Weighted clusters for the spin-1/2 ring-exchange model on the bilayer Cairo pentagonal lattice, J = (1, 1, 1, 1), K = 0.3

Spins 1/2 sit on the infinite bilayer Cairo pentagonal lattice. Its 2D cell has twelve sites (A1 to A4, B1 to B8), and B7(0,−1) is B7 shifted by (0,−1) cells. Each cell's 26 bonds form four symmetry classes:
class 1, J₁ = 1: A1–B1, A1–B2, A1–B3, A1–B7(0,−1), A2–B4, A2–B5(0,1), A2–B6, A2–B8(1,0), A3–B1(1,0), A3–B2, A3–B3(1,1), A3–B7, A4–B4, A4–B5(−1,0), A4–B6(0,−1), A4–B8 (in a layer, making separate nets)
class 2, J₂ = 1: B1–B7, B2–B3(1,0), B4–B5, B6–B8 (in a layer, making dimers)
class 3, J₃ = 1: A1–A4, A2–A3 (rungs, making dimers)
class 4, J₄ = 1: B1–B8, B2–B4, B3–B5(−1,0), B6–B7 (rungs, making dimers)
H = Σ J Sᵢ·Sⱼ + K Σ R counts each bond once, with K = 0.3 and ħ = 1. Each cell has a term R on the rings B1–B7–B6–B8 and B2–B3(1,0)–B5–B4. It is the cyclic permutation of the four spins plus its inverse. Bound the ground-state energy per site, e.

Bounds are rounded outwards (lower ones down, upper ones up). Unless stated otherwise, gaps and percentages come from the printed numbers.

Let c₁, c₂, c₃, c₄ be the means of ⟨S·S⟩ over each class and r that of ⟨R⟩ over the rings. Then e = (4/3)c₁ + (1/3)c₂ + (1/6)c₃ + (1/3)c₄ + 0.05 r. One bond has S·S = −3/4, 1/4 at total spin 0, 1, with levels −0.75, 0.25. R lies between −2 and 2. Term by term, e ≥ −(13/6) × 0.75 − (1/6) × 0.6 = −1.7250.

Any state bounds e from above. These repeat a unit along the given cell vectors, perhaps with commuting or disjoint gates on top, so that interval arithmetic can evaluate them on the infinite lattice.
optimized unit | repeated by | e ≤
24 unentangled spins | (1,1) (1,−1) | −0.4440
one 16-site and one 8-site cluster | (1,1) (1,−1) | −0.5565
one 16-site and one 8-site cluster joined by five 4-site gates | (1,1) (1,−1) | −0.5920

For Anderson's cluster bound, spread one cell's total couplings, 16 for c₁, 4 for c₂, 2 for c₃, 4 for c₄ and 0.6 for r, over the matching terms in a cluster, to make an operator W. Averaged over its symmetry copies, ⟨W⟩ = 12e in the ground state, so e ≥ λ/12 for its lowest eigenvalue λ. The weights can be tuned, and other terms added with weights that cancel over equivalent places, since neither changes that average. These are five of 37 clusters tried with tuned weights, each the best trade-off of bound and simplicity in its size range, except III, picked as a weaker contrast:
I, a class-1 bond with five of its seven neighbours and one further site: A1, B1, A4, B8, B7, B2, B3, B6
II, a class-4 bond with four of its six neighbours and four further sites: B1, B8, A1, A4, A2(−1,0), A3(−1,0), B3, B2(−1,0), B4(−1,0), B5(−1,0)
III, a square with its eight neighbours: B1, B7, B6, B8, A1, A2, A3, A4, A1(0,1), A2(−1,0), A3(−1,0), A4(0,1)
IV, a class-4 bond with its six neighbours and five further sites: B1, B8, B6, B7, A2(−1,0), A3(−1,0), A1, A4, B2(−1,0), B4(−1,0), B3, B5(−1,0), B3(0,1)
V, a class-4 bond with its six neighbours and eight further sites: B1, B8, B6, B7, A1, A4, A2(−1,0), A3(−1,0), B3, B2(−1,0), B4(−1,0), B5(−1,0), B2, B4, B3(0,1), B5(−1,1)

The table has certified lower bounds on e, with the number of free weights in brackets. The gap is from a row's best bound to the best trial state's energy, relative to 0.6045, that state's depth below the infinite-temperature energy 0.0125.
cluster | sites | bonds by class | equal weights | tuned weights | added pair terms | added four-site terms | gap | seconds
I | 8 | 4+2+1+2 | −0.8801 | −0.8142 (5) | −0.7358 (15) | −0.7314 (46) | 23% | 0.2
II | 10 | 8+2+2+3 | −0.7669 | −0.7481 (2) | −0.7474 (3) | −0.7466 (6) | 26% | 0.2
III | 12 | 8+2+4+2 | −0.8314 | none free | −0.7447 (2) | −0.7252 (5) | 22% | 0.5
IV | 13 | 9+4+2+4 | −0.7699 | −0.7215 (16) | −0.6902 (59) | not run | 16% | 6
V | 16 | 12+4+2+6 | −0.7409 | −0.7056 (7) | −0.6775 (16) | not run | 14% | 20
On V, tuned weights close 24% of the gap from −0.7409 and added pair terms 19%.

Number the sites of V from 1 to 16. Each row's terms share its weight evenly.
for | terms | equal weight | mean in a ground state of that W | tuned weight
c₁ | 1–5, 1–8, 2–6, 2–7 | 16/3 | −0.192 | 7.77
c₁ | 5–9, 6–12, 7–11, 8–10 | 16/3 | −0.417 | 5.63
c₁ | 5–13, 6–14, 7–16, 8–15 | 16/3 | −0.440 | 2.6
c₂ | 1–4, 2–3 | 2 | −0.262 | 1.27
c₂ | 9–10, 11–12 | 2 | −0.269 | 2.73
c₃ | 5–6, 7–8 | 2 | −0.238 | 2
c₄ | 1–2 | 2/3 | −0.215 | 1.67
c₄ | 3–4 | 2/3 | −0.265 | 0.2
c₄ | 9–12, 10–11 | 4/3 | −0.353 | 2.05
c₄ | 13–14, 15–16 | 4/3 | −0.426 | 0.08
r | 1–4–3–2 | 0.3 | −1.496 | 0.24
r | 10–9–12–11 | 0.3 | 0.161 | 0.36
Equal weights let c₁ be −0.440 on 5–13 but −0.192 on the equivalent 1–5. Tuning gives these two terms the weights 0.65 and 1.9, and both means become −0.340 in a mixture of the tuned W's lowest states. For total Sᶻ = 0, 1, 2, 3, 4, W's lowest levels are −8.4701, −8.4701, −8.4190, −8.0804, −7.5636, and no other sector goes below the least of them. With these rounded weights, interval Cholesky factorization proves W ≥ −8.4702, so e ≥ −0.7059. The table's −0.7056 comes from a separate certificate, with the weights tuned to seven decimals.

That optimum still tells apart operators that the lattice makes equivalent. Added terms equalize the sets (a), (b) and (c) in turn, each the best of up to four tried, using five of the nine further free weights.
set | added terms | mean just before its turn | weight
(a) | S·S on 1–9, 1–10, 2–11, 2–12 | 0.085 | 0.53
(a) | S·S on 1–13, 1–15, 2–14, 2–16 | 0.164 | 1.08
(a) | S·S on 3–14, 3–16, 4–13, 4–15 | −0.269 | −1.61
(b) | S·S on 3–5, 3–8, 4–6, 4–7 | −0.111 | −1.18
(b) | S·S on 5–11, 6–10, 7–9, 8–12 | −0.043 | 1.18
(c) | S·S on 1–6, 1–7, 2–5, 2–8 | 0.131 | −0.89
(c) | S·S on 5–12, 6–9, 7–10, 8–11 | 0.150 | 0.99
(c) | S·S on 5–14, 6–13, 7–15, 8–16 | 0.140 | −0.1
The twelve earlier weights are now 8.72, 4.01, 3.27, 3.37, 0.63, 2, 2.37, 0.82, 0.61, 0.2, 0.48, 0.12. With this rounding, W ≥ −8.1581, so e ≥ −0.6799, a gain of 0.026. With unrounded weights, the three steps bring 83.5%, 13.6% and 2.9% of the gain. The table's −0.6775 comes from a separate certificate, with all 16 free weights tuned to seven decimals.

The best lower bound is the table's entry for V with added pair terms, whose certificate isn't printed. So −0.6775 ≤ e ≤ −0.5920, which is 0.1480 to 0.2335 below the unentangled state's −0.4440. Diagonalizing 12 sites with periods (1,0) (0,1) gives an uncertified −0.5871, which the upper bound rules out for the infinite lattice.
uncertified mean | optimum of cluster V | best trial state | difference × coefficient in e
c₁ | −0.3229 | −0.2328 | 0.1201
c₂ | −0.2062 | −0.2933 | −0.0290
c₃ | −0.2595 | −0.3559 | −0.0161
c₄ | −0.3086 | −0.3432 | −0.0115
r | −0.6409 | −0.2023 | 0.0219
The last column adds up to 0.0854, which differs from cluster V's gap of 0.0855 owing to rounding.

Retuning cluster IV, without added terms, at other values of K gives these bounds, beside some of its uncertified means:
K | e ≥ | r
−0.3 | −0.7765 | 1.03
−0.1 | −0.7461 | 0.79
0.1 | −0.7255 | 0.42
0.5 | −0.7434 | −0.94
0.7 | −0.7786 | −1.16
1.1 | −0.8666 | −1.45
Used as a trial state at another K, the original ground state has energy e + ((1/6)r)(K − 0.3), which can't be below that row's bound. Since e ≤ −0.5920, K = −0.3 gives r ≤ (−0.7765 + 0.5920)/(−0.1) ≤ 1.845.